Spin conditions in density-matrix bounds: triacetylene (C₆H₂) with C3–C4 at 1.8 Å, (6e, 6o)

The model geometry is linear, with these bond lengths in Å: C1–C2, C5–C6 1.21; C2–C3, C4–C5 1.35; C3–C4 1.22; C1–H1, C6–H2 1.05. From there C3–C4 is set to 1.8 Å, the pieces moving rigidly. H is the Coulomb Hamiltonian of 6 electrons in the 6 natural orbitals of a CASSCF/6-31G solution, averaged equally over ³B₁u and ¹Ag, with 16 inner orbitals (6 ag, 1 b₂g, 1 b₃g, 6 b₁u, 1 b₂u, 1 b₃u) kept full. This finite model is defined by its integrals in double precision, and its lower bounds say nothing about the continuum.

Orbitals (D2h labels; main atomic weights):
1 (ag): σ(C3–C4); C3/C4 2p 53%, C3/C4 2s 46%
2 (b₂u), 3 (b₃u): π(C3–C4); C3/C4 2p 89%, C1/C6 2p 11%
4 (b₂g), 5 (b₃g): π*(C3–C4); C3/C4 2p 85%, C1/C6 2p 15%
6 (b₁u): σ*(C3–C4); C3/C4 2s 60%, C3/C4 2p 36%

The determinant Φ with occupations |221100⟩ and unpaired spins up lies at −227.7976 hartree. E is H's lowest triplet eigenvalue, in millihartree (mEh) from there, and −E will be called the correlation energy. How much does each way of imposing the spin tighten the lower bound, and can the bounds order the triplet and the singlet of this H?

Energy bounds are rounded outwards (lower ones down, upper ones up), unless marked ≈. The gaps and percentages that follow come from the printed numbers.

⟨H⟩ is linear in the one- and two-electron density matrices (the moments), so its minimum under conditions that every state obeys is a lower bound, here certified in interval arithmetic. The minimizing moments are called the optimum. With annihilators a, occupations n = a†a and their total N, ⟨B†B⟩ ≥ 0 for any linear combination B of monomials aa (D), a†a† (Q) or a†a (G). For aaa (T1) or a†aa (T2), the three-electron terms cancel in ⟨B†B + BB†⟩ ≥ 0. T2′ is ⟨B†B + CC†⟩ ≥ 0, where C is of type a†aa and B adds single annihilators to it.

Full CI (27 ³B₁u functions) gives a state Ψ with the leading weights |221100⟩ 0.382, |212010⟩ 0.382, |210210⟩ 0.065, |201120⟩ 0.065, |111111⟩ 0.034, |122001⟩ 0.029 and occupations 1.874, 1.348, 1.348, 0.650, 0.650, 0.130. With such a weight, Φ may lie well above the Hartree–Fock determinant, which would make relative gaps look smaller. Ψ proves E ≤ −148.827 and is numerically exact, so a lower bound's gap to that is its own slack. The lowest singlet (¹Ag, led by |222000⟩ 0.679, |220200⟩ 0.075) is at most −195.677, the lowest quintet (⁵Ag, led by |211110⟩ 0.891, |121101⟩ 0.032) is at most −84.4 and the lowest septet (⁷B₁u, led by |111111⟩ 1.00) is at most 151.4.

With only ⟨X(N − 6)⟩ = 0, for X = 1 or a†a, every spin is admitted, so the singlet caps the bound at −195.677. ⟨X(S_z − 1)⟩ = 0 admits every S ≥ 1. ⟨S²⟩ = 2 on spin-averaged moments admits mixtures, such as 2/3 singlet and 1/3 quintet (2/3×0 + 1/3×6 = 2). Those trial states give 2/3×(−195.677) + 1/3×(−84.4) ≈ −158.6, which is below E and caps that bound. One can also fix ⟨S²⟩ together with any S_z of the triplet. In the top component, S_z = 1, which is Ψ's and has 4 ↑ and 2 ↓ electrons, ⟨S₋S₊⟩ = 2 − 1×2 = 0, so ⟨XS₊⟩ = 0 as well.

Lower bounds on E, with gaps over the correlation energy:
imposed | moments | DQG | DQG+T1 | DQG+T1+T2′ | seconds | ⟨S²⟩ at DQG
no spin | 75 | −210.3 (41%) | −203.7 (37%) | −198.7 (34%) | 0.06/0.09/0.2 | 0.05
S², averaged | 75 | −193.3 (30%) | −174.4 (17%) | −166.08 (12%) | 0.06/0.08/0.2 | 2.00
S_z = 1 alone | 162 | −158.62 (6.6%) | −152.78 (2.7%) | −149.742 (0.61%) | 0.06/0.1/0.5 | 2.08
S², S_z = 0 | 162 | −193.3 (30%) | −174.1 (17%) | −166.00 (12%) | 0.07/0.1/0.5 | 2.00
S², S_z = 1, S₊ | 162 | −157.93 (6.1%) | −152.48 (2.5%) | −149.663 (0.56%) | 0.07/0.1/0.6 | 2.00

The top component closes 80% of the averaged DQG gap.

With S_z = 1 alone, the DQG optimum breaks ⟨XS₊⟩ = 0 for X = a†₂↓a₂↑.
term of XS₊ | Ψ | that optimum
a†₁↑a†₂↓a₂↑a₁↓ | −0.009 | −0.014
n₂↓ − n₂↑n₂↓ | 0.008 | 0.019
a†₂↓a†₃↑a₃↓a₂↑ | 0.001 | 0.014
a†₂↓a†₄↑a₄↓a₂↑ | −0.001 | −0.003
a†₂↓a†₅↑a₅↓a₂↑ | −0.001 | 0.001
a†₂↓a†₆↑a₆↓a₂↑ | 0.002 | 0.009
sum | 0.000 | 0.026

Even in the top component, the DQG optimum violates T1, for example on orbitals 1 [σ(C3–C4)], 2 [π(C3–C4)], 5 [π*(C3–C4)] and 6 [σ*(C3–C4)]. Take B₁ = a₆↑a₅↑a₂↓ and B₂ = a₆↓a₆↑a₁↑ (braces are anticommutators).
rounded mean of | Ψ | DQG
{B₁†, B₁} = n₂↓n₅↑n₆↑ + (1−n₂↓)(1−n₅↑)(1−n₆↑) = 1 − n₂↓ − n₅↑ − n₆↑ + n₂↓n₅↑ + n₂↓n₆↑ + n₅↑n₆↑ | 0.000 | 0.000
{B₂†, B₂} = n₁↑n₆↑n₆↓ + (1−n₁↑)(1−n₆↑)(1−n₆↓) | 0.002 | −0.001
{B₁†, B₂} = −[n₆↑ + (1−n₆↑)]a†₂↓a†₅↑a₆↓a₁↑ = −a†₂↓a†₅↑a₆↓a₁↑ | 0.000 | −0.005
The last column's −0.001 for B₂ is already impossible, and the cross term makes it worse. For B = B₁ + B₂, ⟨B†B + BB†⟩ = 0.000 − 0.001 − 2×0.005 = −0.011, against 0.002 in Ψ. Alone, this 2×2 block gives E ≥ −157.83, closing 1.1% of the gap.

There too, the DQG optimum violates T2, for example on orbitals 1 [σ(C3–C4)], 2, 3 [π(C3–C4)], 4, 5 [π*(C3–C4)] and 6 [σ*(C3–C4)]. Take B₁ = a†₅↓a₄↑a₁↓, B₂ = a†₂↑a₆↑a₄↑ and B₃ = a†₅↓a₆↑a₃↓.
rounded mean of | Ψ | DQG
{B₁†, B₁} = n₁↓n₄↑(1−n₅↓) + (1−n₁↓)(1−n₄↑)n₅↓ = n₅↓ + n₁↓n₄↑ − n₁↓n₅↓ − n₄↑n₅↓ | 0.466 | 0.463
{B₂†, B₂} = (1−n₂↑)n₄↑n₆↑ + n₂↑(1−n₄↑)(1−n₆↑) | 0.394 | 0.412
{B₃†, B₃} = n₃↓(1−n₅↓)n₆↑ + (1−n₃↓)n₅↓(1−n₆↑) | 0.107 | 0.072
{B₁†, B₂} = −[n₄↑ + (1−n₄↑)]a†₁↓a†₂↑a₆↑a₅↓ = −a†₁↓a†₂↑a₆↑a₅↓ | 0.112 | 0.119
{B₁†, B₃} = [(1−n₅↓) + n₅↓]a†₁↓a†₄↑a₆↑a₃↓ = a†₁↓a†₄↑a₆↑a₃↓ | −0.153 | −0.130
{B₂†, B₃} = [n₆↑ + (1−n₆↑)]a†₄↑a†₅↓a₃↓a₂↑ = a†₄↑a†₅↓a₃↓a₂↑ | −0.178 | −0.164
For B = B₁ + B₂ + 4B₃, the last column gives ⟨B†B + BB†⟩ = 0.463 + 0.412 + 16×0.072 + 2×0.119 − 8×0.130 − 8×0.164 = −0.087, against 0.148 in Ψ. Alone, this 3×3 block gives E ≥ −157.86, closing 0.8% of the gap.

With averaged moments, the DQG optimum violates T1, for example on orbitals 3 [π(C3–C4)] and 4, 5 [π*(C3–C4)]. Take B₁ = a₅↓a₄↑a₃↑ and B₂ = a₅↑a₄↑a₃↓.
rounded mean of | averaged Ψ | DQG
{B₁†, B₁} = n₃↑n₄↑n₅↓ + (1−n₃↑)(1−n₄↑)(1−n₅↓) = 1 − n₃↑ − n₄↑ − n₅↓ + n₃↑n₄↑ + n₃↑n₅↓ + n₄↑n₅↓ | 0.164 | 0.055
{B₂†, B₂} = n₃↓n₄↑n₅↑ + (1−n₃↓)(1−n₄↑)(1−n₅↑) | 0.085 | 0.035
{B₁†, B₂} = [n₄↑ + (1−n₄↑)]a†₃↑a†₅↓a₅↑a₃↓ = a†₃↑a†₅↓a₅↑a₃↓ | −0.001 | 0.076
In the last column the cross term's size exceeds the Cauchy–Schwarz limit √(0.055×0.035) = 0.044. For B = B₁ − B₂, ⟨B†B + BB†⟩ = 0.055 + 0.035 − 2×0.076 = −0.062, against 0.251 in the averaged Ψ.

The singlet is bounded with averaged moments and ⟨S²⟩ = 0. With the top component's bounds and the two trial energies, that encloses its height above the triplet.
conditions | singlet ≥ | at least | at most
DQG | −208.68 | −208.68 − (−148.827) = −59.853 | −195.677 − (−157.93) = −37.747
DQG+T1 | −202.50 | −202.50 − (−148.827) = −53.673 | −195.677 − (−152.48) = −43.197
DQG+T1+T2′ | −198.64 | −198.64 − (−148.827) = −49.813 | −195.677 − (−149.663) = −46.014
DQG proves that the singlet is the lower of the two in these orbitals, and the last rung pins the splitting to a width of 3.799, or 8.1% of the trial energies' difference.